Testing the harmonic approximation for a Mie (4, 3) potential on the half-line

(a) A particle on the half-line x > 0, with ψ(0) = 0, has H = −d²/dx² + V with V = 36/x⁴ − 48/x³ (ħ²/2m = 1). E₀ is its lowest energy. Let C be the estimate of E₀ from the harmonic approximation at the minimum of V. Prove or refute the claim E₀ ≥ C.
(b) As in (a), with V = 64/x⁴ − 256/(3x³).
(c) As in (a), with V = 225/x⁴ − 300/x³.

Bounds are rounded outwards (lower ones down, upper ones up), and in the proof C is rounded towards E₀. Gaps and percentages come from the rounded numbers as printed.

(a) Writing ψ = xf(x) makes f a radial function in 3 dimensions, with ∇²f = f″ + 2f′/x and weight x².

V has its least value −12 at x = 1, where its second derivative in x is 144. So C = −12 + √72 = 6√2 − 12 > −3.52.

Take f = φ = x⁷ e^(−6x), so that f′/φ = 7/x − 6. Averaging over the normalized φ², ⟨xⁿ⁺¹⟩/⟨xⁿ⟩ = (n + 17)/12, so ⟨1/x⁴⟩ = 216/455, ⟨1/x³⟩ = 18/35, ⟨1/x²⟩ = 3/5 and ⟨1/x⟩ = 3/4. Then
  kinetic = ⟨36 − 84/x + 49/x²⟩ = 36 − 63 + 147/5 = 12/5
  potential = ⟨−48/x³ + 36/x⁴⟩ = −864/35 + 7776/455 = −3456/455
and E₀ ≤ 12/5 − 3456/455 = −2364/455 < −5.19. That is less than C, so the claim is false.

A valid lower bound. For real W(x), integrating ‖f′ + Wf‖² by parts gives H = A†A + U, with A = d/dx + W and U = V + div W − W², where div W = W′ + 2W/x (it is enough to treat f that vanish near x = 0). As A†A ≥ 0, E₀ ≥ inf U, and a number lies under U if the difference can be written with no negative term. With W = b/x + a/x², U = (b − b²)/x² − (2ab + 48)/x³ + (36 − a²)/x⁴, and inf U is largest near a = −6.00 and b = 5.73. For W = 6/x − 6/x²,
  div W = 6/x² and W² = 36/x² − 72/x³ + 36/x⁴
  U = 24/x³ − 30/x²
  x³(U + 125/18) = 125x³/18 − 30x + 24 = (x − 6/5)²(125x/18 + 50/3) ≥ 0
so E₀ ≥ −125/18 > −6.95.

So −6.95 ≤ E₀ ≤ −5.19, a gap of 33% of the binding energy. Numerically (uncertified) E₀ ≈ −5.364. On the same scale the lower bound misses it by 30%, and the upper by 3.2%. C ≈ −3.515 lies above the numerical E₀ by 34% of that scale.

(b) V has its least value −64/3 at x = 1, where its second derivative in x is 256. So C = −64/3 + √128 = 8√2 − 64/3 > −10.02.

Take f = φ = x¹⁰ e^(−9x), so that f′/φ = 10/x − 9. Averaging over the normalized φ², ⟨xⁿ⁺¹⟩/⟨xⁿ⟩ = (n + 23)/18, so ⟨1/x⁴⟩ = 4374/7315, ⟨1/x³⟩ = 243/385, ⟨1/x²⟩ = 54/77 and ⟨1/x⟩ = 9/11. Then
  kinetic = ⟨81 − 180/x + 100/x²⟩ = 81 − 1620/11 + 5400/77 = 27/7
  potential = ⟨−256/(3x³) + 64/x⁴⟩ = −20736/385 + 279936/7315 = −10368/665
and E₀ ≤ 27/7 − 10368/665 = −7803/665 < −11.73. That is less than C, so the claim is false.

A valid lower bound. With W = b + a/x², U = −b² + 2b/x − 2ab/x² − 256/(3x³) + (64 − a²)/x⁴, and inf U is largest near a = −3.98 and b = 3.74. For W = 11/3 − 4/x²,
  div W = 22/(3x) and W² = 121/9 − 88/(3x²) + 16/x⁴
  U = −121/9 + 22/(3x) + 88/(3x²) − 256/(3x³) + 48/x⁴
  x⁴(U + 85/6) = 13x⁴/18 + 22x³/3 + 88x²/3 − 256x/3 + 48 = (x − 1)²(13x²/18 + 79x/9 + 575/18) + (128/9)(x − 17/16)² ≥ 0
so E₀ ≥ −85/6 > −14.17.

So −14.17 ≤ E₀ ≤ −11.73, a gap of 26% of the zero-point energy (9.42). Numerically (uncertified) E₀ ≈ −11.910. On the same scale the lower bound misses it by 24%, and the upper by 1.9%. C ≈ −10.020 lies above the numerical E₀ by 20% of that scale.

(c) V has its least value −75 at x = 1, where its second derivative in x is 900. So C = −75 + √450 = 15√2 − 75 > −53.79.

Take f = φ = x²⁰ e^(−19x), so that f′/φ = 20/x − 19. Averaging over the normalized φ², ⟨xⁿ⁺¹⟩/⟨xⁿ⟩ = (n + 43)/38, so ⟨1/x⁴⟩ = 130321/167895, ⟨1/x³⟩ = 6859/8610, ⟨1/x²⟩ = 722/861 and ⟨1/x⟩ = 19/21. Then
  kinetic = ⟨361 − 760/x + 400/x²⟩ = 361 − 14440/21 + 288800/861 = 361/41
  potential = ⟨−300/x³ + 225/x⁴⟩ = −68590/287 + 651605/3731 = −34295/533
and E₀ ≤ 361/41 − 34295/533 = −722/13 < −55.53. That is less than C, so the claim is false.

A valid lower bound. With W = b + a/x², U = −b² + 2b/x − 2ab/x² − 300/x³ + (225 − a²)/x⁴, and inf U is largest near a = −8.00 and b = 7.73. For W = 15/2 − 8/x²,
  div W = 15/x and W² = 225/4 − 120/x² + 64/x⁴
  U = −225/4 + 15/x + 120/x² − 300/x³ + 161/x⁴
  x⁴(U + 121/2) = 17x⁴/4 + 15x³ + 120x² − 300x + 161 = (x − 1)²(17x²/4 + 47x/2 + 635/4) + 4(x − 3/4)² ≥ 0
so E₀ ≥ −121/2 = −60.5.

So −60.50 ≤ E₀ ≤ −55.53, a gap of 26% of the zero-point energy (19.3). Numerically (uncertified) E₀ ≈ −55.735. On the same scale the lower bound misses it by 25%, and the upper by 1.1%. C ≈ −53.787 lies above the numerical E₀ by 10% of that scale.